A sum of squares for a compass model on a graph of six sites and seven bonds

Each site has a spin ½ with Pauli matrices X, Y, Z, and a string is a product of these. Enclose the lowest eigenvalue E₀ of
  (a) H = Z₁Z₂ + Y₂Y₃ + X₂X₄ + Z₃Z₄ + X₃X₅ + Y₄Y₅ + X₄X₆
  (b) H = −X₁X₂ − X₂X₃ − Y₂Y₄ − Z₃Z₄ − Y₃Y₅ − X₄X₅ − X₄X₆

Bounds are rounded outwards (lower ones down, upper ones up). Unless stated otherwise, percentages come from the rounded numbers as printed.

(a) Giving each term its own lowest eigenvalue, E₀ ≥ −7. The aim is to write the energy as a constant plus squares A†A, whose means cannot be negative. In A†A, two strings with real coefficients leave a cross term only if they commute, and a relative factor i reverses that. Take
  A₁ = 2 + 6Y₄Y₅ + iZ₁Y₂X₄ − iZ₂Y₃X₄ + 2iZ₃X₄Y₅ − 5iZ₄Y₅X₆
    A₁†A₁ = 71 + 24Y₄Y₅ + 12Z₁Y₂Z₄Y₅ − 12Z₂Y₃Z₄Y₅ + 24Z₃Z₄ + 60X₄X₆ + 4Z₁Y₂Z₃Y₅
  A₂ = 2 + 6Z₃Z₄ + iZ₁Y₂X₄ + 5iY₃Z₄X₅ − 2iZ₃X₄Y₅
    A₂†A₂ = 70 + 24Z₃Z₄ − 12Z₁Y₂Z₃Y₄ + 60X₃X₅ + 24Y₄Y₅ − 4Z₁Y₂Z₃Y₅
  A₃ = 5X₂ + 3X₄ − 3iZ₁Y₂ + 3iZ₂Y₃ − iZ₃Y₄ + iZ₄Y₅
    A₃†A₃ = 54 + 30X₂X₄ + 30Z₁Z₂ + 30Y₂Y₃ + 6Z₃Z₄ + 6Y₄Y₅ + 6Z₁Y₂Z₃Y₄ − 6Z₁Y₂Z₄Y₅ + 6Z₂Y₃Z₄Y₅
Let W = A₁†A₁ + A₂†A₂ + 2A₃†A₃, and compare it with the energy term by term:
operator | coefficient in W | in 60H
Z₁Z₂ | 2·30 = 60 | 60
Y₂Y₃ | 2·30 = 60 | 60
X₂X₄ | 2·30 = 60 | 60
Z₃Z₄ | 24 + 24 + 2·6 = 60 | 60
X₃X₅ | 60 | 60
Y₄Y₅ | 24 + 24 + 2·6 = 60 | 60
X₄X₆ | 60 | 60
Z₁Y₂Z₄Y₅ | 12 + 2·(−6) = 0 | 0
Z₂Y₃Z₄Y₅ | −12 + 2·6 = 0 | 0
Z₁Y₂Z₃Y₅ | 4 − 4 = 0 | 0
Z₁Y₂Z₃Y₄ | −12 + 2·6 = 0 | 0
1 | 71 + 70 + 2·54 = 249 | 0
So 60H = W − 249. As ⟨W⟩ ≥ 0, E₀ ≥ −4.15.

For an upper bound, start from the uniform mixture with Z₁Z₂ = X₃X₅ = X₄X₆ = −1. With c = cos θ and s = sin θ, U = exp(iθG/2) has U†PU = cP + i·sPG if P anticommutes with G. Apply U in turn for
  G = Z₁Y₂X₄, c₁ = 21/29, s₁ = −20/29
  G = Y₂Z₃X₅, c₂ = 12/13, s₂ = −5/13
  G = Z₄Y₅X₆, c₃ = 12/13, s₃ = −5/13
  G = Z₃Y₄X₆, c₄ = 24/25, s₄ = 7/25
Only products of the fixed strings have nonzero means in the starting state, so ⟨Z₁Z₂⟩ = −c₁c₂ = −252/377, ⟨Y₂Y₃⟩ = s₂c₄ = −24/65, ⟨X₂X₄⟩ = s₁c₂c₃c₄ = −13824/24505, ⟨Z₃Z₄⟩ = −c₃s₄ = −84/325, ⟨X₃X₅⟩ = −c₂c₃c₄ = −3456/4225, ⟨Y₄Y₅⟩ = s₃ = −5/13, ⟨X₄X₆⟩ = −c₃c₄ = −288/325. This gives ⟨H⟩ = −252/377 − 24/65 − 13824/24505 − 84/325 − 3456/4225 − 5/13 − 288/325 ≤ −3.9490.

Hence −4.15 ≤ E₀ ≤ −3.9490, a gap of 5.1% of the trial energy's depth below the spectrum's mean (at 0). Numerically (uncertified) E₀ ≈ −3.9965, so the lower bound has 76% of the slack. Of the unrounded lower bound's slack in the ground state, in shares rounded to add up, the squares in turn hold 10%, 49%, 41%.

(b) Term by term, E₀ ≥ −7. Take
  A₁ = 5 − 2Y₂Y₄ − 2Z₃Z₄ − 4X₄X₆
    A₁² = 49 − 20Y₂Y₄ − 20Z₃Z₄ − 40X₄X₆
  A₂ = 5 − 2X₂X₃ − Z₃Z₄ − 2Y₃Y₅ − 2X₄X₅
    A₂² = 38 − 20X₂X₃ − 10Z₃Z₄ − 20Y₃Y₅ − 20X₄X₅ + 8X₂X₃X₄X₅
  A₃ = 2 − 2X₁X₂ − Y₂Y₄
    A₃² = 9 − 8X₁X₂ − 4Y₂Y₄
Let W = A₁² + 2A₂² + 5A₃²:
operator | in W | in 40H
X₁X₂ | 5·(−8) = −40 | −40
X₂X₃ | 2·(−20) = −40 | −40
Y₂Y₄ | −20 + 5·(−4) = −40 | −40
Z₃Z₄ | −20 + 2·(−10) = −40 | −40
Y₃Y₅ | 2·(−20) = −40 | −40
X₄X₅ | 2·(−20) = −40 | −40
X₄X₆ | −40 | −40
X₂X₃X₄X₅ | 2·8 = 16 | 0
1 | 49 + 2·38 + 5·9 = 170 | 0
So 40H = W − 170 − 16X₂X₃X₄X₅. As ⟨W⟩ ≥ 0 and no string's mean exceeds 1 in size, E₀ ≥ (−170 − 16)/40 = −4.65.

For an upper bound, start from the uniform mixture with X₁X₂ = X₂X₃ = X₄X₅ = X₄X₆ = 1. Apply U in turn for
  G = X₂Z₃Y₅, c₁ = 15/17, s₁ = −8/17
  G = Z₃Y₄X₆, c₂ = 24/25, s₂ = 7/25
  G = Y₂Z₄X₆, c₃ = 24/25, s₃ = −7/25
Then ⟨X₁X₂⟩ = c₃ = 24/25, ⟨X₂X₃⟩ = ⟨X₄X₅⟩ = c₁c₂c₃ = 1728/2125, ⟨Y₂Y₄⟩ = −c₂s₃ = 168/625, ⟨Z₃Z₄⟩ = s₂ = 7/25, ⟨Y₃Y₅⟩ = −s₁c₂ = 192/425, ⟨X₄X₆⟩ = c₂c₃ = 576/625. This gives ⟨H⟩ = −24/25 − 1728/2125 − 168/625 − 7/25 − 192/425 − 1728/2125 − 576/625 ≤ −4.5085.

Hence −4.65 ≤ E₀ ≤ −4.5085, a gap of 3.1% of the trial energy's depth below the spectrum's mean (at 0). Numerically E₀ ≈ −4.5232, so the lower bound has 90% of the slack. The squares hold 26%, 48%, 26%, and the leftover terms 0%.